XY chain of seven spins with a uniform cavity mode

With Pauli matrices X, Y, Z, and no cut-off on the quanta, whose energy is the unit,
H = h + a†a + gV(a + a†), g = 0.3,
h = X₁X₂ + Y₁Y₂ + X₂X₃ + Y₂Y₃ + X₃X₄ + Y₃Y₄ + X₄X₅ + Y₄Y₅ + X₅X₆ + Y₅Y₆ + X₆X₇ + Y₆Y₇,
V = X₁ + X₂ + X₃ + X₄ + X₅ + X₆ + X₇.
Enclose the lowest energy E.

Bounds are rounded outwards (lower ones down, upper ones up). Gaps come from the printed numbers.

h has the lowest level −8.0547. With |A|² = A†A, dropping |a + gV|² leaves h − 0.09V² ≥ −8.211, where
V² = 7 + 2(X₁X₂ + X₁X₃ + X₁X₄ + X₁X₅ + X₁X₆ + X₁X₇ + X₂X₃ + X₂X₄ + X₂X₅ + X₂X₆ + X₂X₇ + X₃X₄ + X₃X₅ + X₃X₆ + X₃X₇ + X₄X₅ + X₄X₆ + X₄X₇ + X₅X₆ + X₅X₇ + X₆X₇).
The bound ignores the commutators
C = [h, V] = −2i(Y₁Z₂ + Z₁Y₂ + Y₂Z₃ + Z₂Y₃ + Y₃Z₄ + Z₃Y₄ + Y₄Z₅ + Z₄Y₅ + Y₅Z₆ + Z₅Y₆ + Y₆Z₇ + Z₆Y₇),
D = [V, C] = −8(Y₁Y₂ − Z₁Z₂ + Y₂Y₃ − Z₂Z₃ + Y₃Y₄ − Z₃Z₄ + Y₄Y₅ − Z₄Z₅ + Y₅Y₆ − Z₅Z₆ + Y₆Y₇ − Z₆Z₇),
C†C = 48 + 8(X₁X₂ + Y₁Y₃ + Z₁Z₃ + X₂X₃ + Y₂Y₄ + Z₂Z₄ + X₃X₄ + Y₃Y₅ + Z₃Z₅ + X₄X₅ + Y₄Y₆ + Z₄Z₆ + X₅X₆ + Y₅Y₇ + Z₅Z₇ + X₆X₇) + 8(Y₁Z₂Y₃Z₄ + Y₁Z₂Z₃Y₄ + Z₁Y₂Y₃Z₄ + Z₁Y₂Z₃Y₄ + Y₁Z₂Y₄Z₅ + Y₁Z₂Z₄Y₅ + Z₁Y₂Y₄Z₅ + Z₁Y₂Z₄Y₅ + Y₁Z₂Y₅Z₆ + Y₁Z₂Z₅Y₆ + Z₁Y₂Y₅Z₆ + Z₁Y₂Z₅Y₆ + Y₁Z₂Y₆Z₇ + Y₁Z₂Z₆Y₇ + Z₁Y₂Y₆Z₇ + Z₁Y₂Z₆Y₇ + Y₂Z₃Y₄Z₅ + Y₂Z₃Z₄Y₅ + Z₂Y₃Y₄Z₅ + Z₂Y₃Z₄Y₅ + Y₂Z₃Y₅Z₆ + Y₂Z₃Z₅Y₆ + Z₂Y₃Y₅Z₆ + Z₂Y₃Z₅Y₆ + Y₂Z₃Y₆Z₇ + Y₂Z₃Z₆Y₇ + Z₂Y₃Y₆Z₇ + Z₂Y₃Z₆Y₇ + Y₃Z₄Y₅Z₆ + Y₃Z₄Z₅Y₆ + Z₃Y₄Y₅Z₆ + Z₃Y₄Z₅Y₆ + Y₃Z₄Y₆Z₇ + Y₃Z₄Z₆Y₇ + Z₃Y₄Y₆Z₇ + Z₃Y₄Z₆Y₇ + Y₄Z₅Y₆Z₇ + Y₄Z₅Z₆Y₇ + Z₄Y₅Y₆Z₇ + Z₄Y₅Z₆Y₇).

Eigenstates have ⟨[H, Va]⟩ = ⟨(C − V)a − gV²⟩ = 0. Adding cg times this and its adjoint turns the square into |a + g(1 − c)V − gcC|², and leaves h − g²[(1 + c²)V² − c(1 − c)D + c²C†C]. Its lowest level, a lower bound on E for any c, is at least −8.182 at c = 0.03, −8.168 at 0.05, −8.150 at 0.1, −8.155 at 0.15 and −8.182 at 0.2 (near the best of eleven values tried, 70 ms in all). For c = 0.1 the operator is
h − 0.0909V² + 0.0081D − 0.0009C†C.

The adiabatic bound works with the coordinate q = (a + a†)/2 instead. The zero-point energy of an oscillator of frequency κ gives a†a ≥ (1 − κ²)q² − (1 − κ)/2, and what is left can be minimized at each q. The lowest level of h + 0.6qV is concave in q, so it lies above its chords, and its slope is at most 4.2 in size. At q = 0, ±0.4, …, ±2.8 it is at least −8.055, −8.265, −8.488, −8.722, −8.966, −9.223, −9.529, −10.195. With κ = 0.7 the worst piece is −8.042 − 0.5575q + 0.51q² − 0.15, at q ≈ 0.547, so E ≥ −8.345. A finer and wider grid gives −8.343 at κ = 0.7, and a coherent state at q = 0.3 gives E ≤ −8.120.

Ritz gives −8.1271 with 1 quantum, −8.13272 with 2 and −8.1330607 with 4. From below, E ≥ x if every 128×128 pivot Fₙ = h + n − x − (n + 1)g²VFₙ₊₁⁻¹V is positive, where a completed square shows Fₙ ≥ n/2 for large n. With that and Ritz at 26 quanta, E is in [−8.1330619, −8.1330618] (0.5 s). Relative to the shift from h's level (≈ 0.0784) the gaps are 99% (square), 22% (commutator) and 268% (adiabatic).

uncertified means | h | V² | D | C†C
lowest level at c = 0 | −8.04 | 1.95 | 12.91 | 36.58
at c = 0.1 | −8.05 | 1.68 | 10.63 | 33.94
Ritz state, with ⟨a†a⟩ ≈ 0.070 | −8.04 | 1.57 | 9.60 | 33.16

As g varies, with the lower bounds on the left:
g | square | commutator (c) | adiabatic (κ) | E | coherent state
0.075 | −8.064 | −8.061 (0.1) | −8.120 (0.94) | [−8.060, −8.059] | −8.058
0.15 | −8.091 | −8.078 (0.1) | −8.189 (0.88) | [−8.074, −8.073] | −8.069
0.225 | −8.139 | −8.108 (0.1) | −8.263 (0.8) | [−8.099, −8.098] | −8.091
0.3 | −8.211 | −8.150 (0.1) | −8.343 (0.7) | [−8.134, −8.133] | −8.120
0.45 | −8.496 | −8.283 (0.1) | −8.526 (0.5) | [−8.238, −8.237] | −8.212
0.6 | −12.218 | −12.072 (0.05) | −12.503 (0) | [−12.011, −12.010] | −11.992